Bounds on the magnetization of the Hubbard model on the chain at n = 1

Spin-½ electrons move on an infinite one-dimensional lattice. The bonds are j–(j+1). Each site has two bonds.

  H = −Σ_bonds t T_ij + Σ_sites (U/2) q_i²,

with T_ij = Σ_σ (c†_iσ c_jσ + h.c.) and q_i = n_i − 1. Here t = 1 and U = 4. There is n = 1 electron per site. Let m be twice the total Sᶻ per site, and e(m) the lowest energy per site at that m. How large can m be in a ground state, with and without a field term −b m?

Bounds are rounded outwards (lower ones down, upper ones up), the lines' intercepts down and trial values Φ up. Percentages come from the printed numbers, and the percentage of saturation is rounded up.

Lower bounds come from Anderson's argument. In a symmetry-averaged state equivalent terms have equal means, so one cell of H − 2bSᶻ has the same mean as any cluster operator h with the same total coefficient for each type of term. That mean is at least the lowest level of h over all particle numbers. The coefficients are optimized on the sites 0 1 2 3, and then on 0 1 2 3 4 5 6, there with T_ij and S_i·S_j allowed on further pairs (S_i the spin at i), in 3 s a point. Upper bounds are from matrix-product states of bond dimension up to 56. The gap between the two is given relative to the energy 0.5736 that the lowest trial state gains over uncorrelated sites, filled at random so as to minimize just the on-site terms. These have energy 0.

At m = 1/5, with sites numbered from 1 as listed, the coefficients on four sites, at b = 0.43, round to
  h = −0.52(T_12 + T_34)/2 − 0.48 T_23 + 0.1(q_1² + q_4²)/2 + 1.9(q_2² + q_3²)/2 − 0.24(Sᶻ_1 + Sᶻ_4)/2 − 0.62(Sᶻ_2 + Sᶻ_3)/2.
With 0, 1, 2, … electrons the lowest levels are about 2.00, 0.37, −0.44, −0.663, −0.702, −0.663, −0.44, 0.37, 2.00. The proved minimum gives e ≥ −0.7019 + 0.43 × 0.2 = −0.6159. A separate certificate, not shown, has less rounded coefficients, and its own minimum over all particle numbers gives −0.6140.

At m = 2/3, the coefficients on four sites, at b = 0.9, round to
  h = −0.5(T_12 + T_34)/2 − 0.5 T_23 + 0.12(q_1² + q_4²)/2 + 1.88(q_2² + q_3²)/2 − 0.45(Sᶻ_1 + Sᶻ_4)/2 − 1.35(Sᶻ_2 + Sᶻ_3)/2.
The levels are about 2.00, 0.18, −0.68, −0.82, −0.902, −0.82, −0.68, 0.18, 2.00. The proved minimum gives e ≥ −0.9017 + 0.9 × 2/3 = −0.3017. A separate certificate with less rounded coefficients gives −0.3012.

The table's other lower bounds, including all those on 7 sites, come from separate certificates that are not shown. Unless stated otherwise, what follows uses the better lower bound in each row. Full polarization is m = 1. Each certificate holds at every m, as a line of slope b below e(m).
m | lower bound, 4 sites | lower bound, 7 sites | upper bound | gap | the better bound's line
0 | −0.6802 | −0.5934 | −0.5736 | 3.5% | −0.5934
1/5 | −0.6140 | −0.5610 | −0.5404 | 3.6% | −0.6372 + 0.381m
1/3 | −0.5493 | −0.5011 | −0.4856 | 2.7% | −0.6695 + 0.505m
1/2 | −0.4517 | −0.4002 | −0.3885 | 2.0% | −0.7572 + 0.714m
3/5 | −0.3614 | −0.3265 | −0.3190 | 1.3% | −0.7783 + 0.753m
2/3 | −0.3012 | −0.2757 | −0.2693 | 1.1% | −0.7891 + 0.77m
The fully polarized state is a single product state, with e(1) = 0 exactly.

Without a field, no line may lie above a trial energy at the ground state's m. Here the state with m = 0 reaches −0.5736, so m ≤ (−0.5736 + 0.6372)/0.381 ≤ 0.17. That is 17% of saturation at most. The lattice is bipartite with equal sublattices and half filled, so by Lieb's theorem finite periodic samples of even length have singlet ground states. By convexity and spin reversal e(0) is the minimum, so full polarization costs at least 0.0000 + 0.5736 = 0.5736 and at most 0.0000 + 0.5934 = 0.5934 per site. To beat the state with m = 2/3, saturation needs b ≥ (0.0000 + 0.2693)/(1/3) ≥ 0.807.

In a field, m minimizes e − bm. A line a + sm and a trial value Φ of e − bm then require a + (s − b)m ≤ Φ.
  At b = 0.2 the state with m = 1/5 reaches −0.5804, so m ≤ (−0.5804 + 0.6695)/(0.505 − 0.2) ≤ 0.30.
  At b = 0.3 the state with m = 1/5 reaches −0.6004, so m ≥ (−0.6004 + 0.5934)/(0 − 0.3) ≥ 0.02 and m ≤ (−0.6004 + 0.6695)/(0.505 − 0.3) ≤ 0.34.
  At b = 0.5 the state with m = 1/3 reaches −0.6522, so m ≥ (−0.6522 + 0.6372)/(0.381 − 0.5) ≥ 0.12 and m ≤ (−0.6522 + 0.7572)/(0.714 − 0.5) ≤ 0.50.
  At b = 0.6 the state with m = 1/2 reaches −0.6885, so m ≥ (−0.6885 + 0.6372)/(0.381 − 0.6) ≥ 0.23 and m ≤ (−0.6885 + 0.7783)/(0.753 − 0.6) ≤ 0.59.

Convexity also brackets the field that holds a given m between chords:
  m = 1/5: b ≥ (−0.5610 + 0.5736)/0.2 ≥ 0.06 and b ≤ (−0.4856 + 0.5610)/(2/15) ≤ 0.57
  m = 1/3: b ≥ (−0.5011 + 0.5404)/(2/15) ≥ 0.29 and b ≤ (−0.3885 + 0.5011)/(1/6) ≤ 0.68
  m = 1/2: b ≥ (−0.4002 + 0.4856)/(1/6) ≥ 0.51 and b ≤ (−0.2693 + 0.4002)/(1/6) ≤ 0.79
  m = 3/5: b ≥ (−0.3265 + 0.3885)/0.1 ≥ 0.62 and b ≤ (0.0000 + 0.3265)/0.4 ≤ 0.82
  m = 2/3: b ≥ (−0.2757 + 0.3885)/(1/6) ≥ 0.67 and b ≤ (0.0000 + 0.2757)/(1/3) ≤ 0.83